Temple's inequality for a quadratic-plus-quartic potential on the line

(a) A particle on the line has H = −d²/dx² + V with V = 2x⁴ − x²/2 (ħ²/2m = 1). E₀ is its lowest energy. Enclose E₀ from the mean and variance of H in simple states, with a proved bound on the next level.
(b) As in (a), with V = 2x⁴ − 4x².

Bounds are rounded outwards (lower ones down, upper ones up), and ρ is rounded down. Gaps and percentages come from the rounded numbers as printed.

(a) The ground state has no node, so work among even states. By symmetry all formulas are written for x > 0.

Let E₁ be the next level in this sector. The harmonic potential V₀ = 4x² has levels eₙ = 2(4n + 1). Since
  V − V₀ + 81/32 = 2x⁴ − 9x²/2 + 81/32 = 2(x² − 9/8)² ≥ 0
min–max gives E₁ ≥ 10 − 81/32 = 239/32.

If E₁ ≥ ρ, then (H − E₀)(H − ρ) ≥ 0, so a state of mean energy η < ρ and variance σ² gives Temple's bounds η − σ²/(ρ − η) ≤ E₀ ≤ η. Take ρ = 22/3.

For ψ = φ = e^(−x²), (H − 2)ψ = (2x⁴ − 9x²/2)φ. Averaging over the normalized φ², ⟨xⁿ⁺²⟩/⟨xⁿ⟩ = (n + 1)/4, so ⟨x²⟩ = 1/4, ⟨x⁴⟩ = 3/16, ⟨x⁶⟩ = 15/64 and ⟨x⁸⟩ = 105/256. Then
  (ψ, (H − 2)ψ) = ⟨2x⁴ − 9x²/2⟩ = 3/8 − 9/8 = −3/4
  ‖(H − 2)ψ‖² = ⟨4x⁸ − 18x⁶ + 81x⁴/4⟩ = 105/64 − 135/32 + 243/64 = 39/32
so η = 2 − 3/4 = 5/4 and σ² = 39/32 − (3/4)² = 21/32. Thus E₀ ≥ 5/4 − (21/32)/(22/3 − 5/4) = 667/584 > 1.142.

So 1.142 ≤ E₀ ≤ 1.250, a gap of 8.9% of the zero-point energy (1.22). Numerically (uncertified) E₀ ≈ 1.1878. On the same scale the lower bound misses it by 3.8%, and the upper by 5.1%. With the numerical E₁ ≈ 8.894 for ρ, this state would give about 1.1641 (uncertified).

(b) The harmonic potential V₀ = 9x²/4 has levels eₙ = (3/2)(4n + 1). Since
  V − V₀ + 5 = 2x⁴ − 25x²/4 + 5 = 2(x² − 25/16)² + 15/128 ≥ 0
min–max gives E₁ ≥ 15/2 − 5 = 5/2.

Take ρ = 5/2.

For ψ = φ = e^(−3x²/4), (H − 3/2)ψ = (2x⁴ − 25x²/4)φ. Averaging over the normalized φ², ⟨xⁿ⁺²⟩/⟨xⁿ⟩ = (n + 1)/3, so ⟨x²⟩ = 1/3, ⟨x⁴⟩ = 1/3, ⟨x⁶⟩ = 5/9 and ⟨x⁸⟩ = 35/27. Then
  (ψ, (H − 3/2)ψ) = ⟨2x⁴ − 25x²/4⟩ = 2/3 − 25/12 = −17/12
  ‖(H − 3/2)ψ‖² = ⟨4x⁸ − 25x⁶ + 625x⁴/16⟩ = 140/27 − 125/9 + 625/48 = 1865/432
so η = 3/2 − 17/12 = 1/12 and σ² = 1865/432 − (17/12)² = 499/216. Thus E₀ ≥ 1/12 − (499/216)/(5/2 − 1/12) = −911/1044 > −0.873.

For ψ = (1 + 4x²/3)φ with φ = e^(−x²), Hψ = (8x⁶/3 − 26x⁴/3 + 16x²/3 − 2/3)φ. Averaging over the normalized φ², ⟨xⁿ⁺²⟩/⟨xⁿ⟩ = (n + 1)/4, so ⟨x²⟩ = 1/4, ⟨x⁴⟩ = 3/16, ⟨x⁶⟩ = 15/64, ⟨x⁸⟩ = 105/256, ⟨x¹⁰⟩ = 945/1024 and ⟨x¹²⟩ = 10395/4096. Then
  ‖ψ‖² = ⟨16x⁴/9 + 8x²/3 + 1⟩ = 1/3 + 2/3 + 1 = 2
  (ψ, Hψ) = ⟨32x⁸/9 − 80x⁶/9 − 14x⁴/9 + 40x²/9 − 2/3⟩ = 35/24 − 25/12 − 7/24 + 10/9 − 2/3 = −17/36
  ‖Hψ‖² = ⟨64x¹²/9 − 416x¹⁰/9 + 932x⁸/9 − 96x⁶ + 40x⁴ − 64x²/9 + 4/9⟩ = 1155/64 − 1365/32 + 8155/192 − 45/2 + 15/2 − 16/9 + 4/9 = 49/32
so η = (−17/36)/2 = −17/72 and σ² = (49/32)/2 − (17/72)² = 115/162. Thus E₀ ≥ −17/72 − (115/162)/(5/2 + 17/72) = −781/1576 > −0.496.

So −0.496 ≤ E₀ ≤ −0.236, a gap of 15% of the zero-point energy (1.74). Numerically (uncertified) E₀ ≈ −0.2608. On the same scale the lower bounds −0.873 and −0.496 miss it by 35% and 14%, and the upper bounds 0.084 and −0.236 by 20% and 1.4%. With the numerical E₁ ≈ 5.088 for ρ, the last state would give about −0.3694 (uncertified).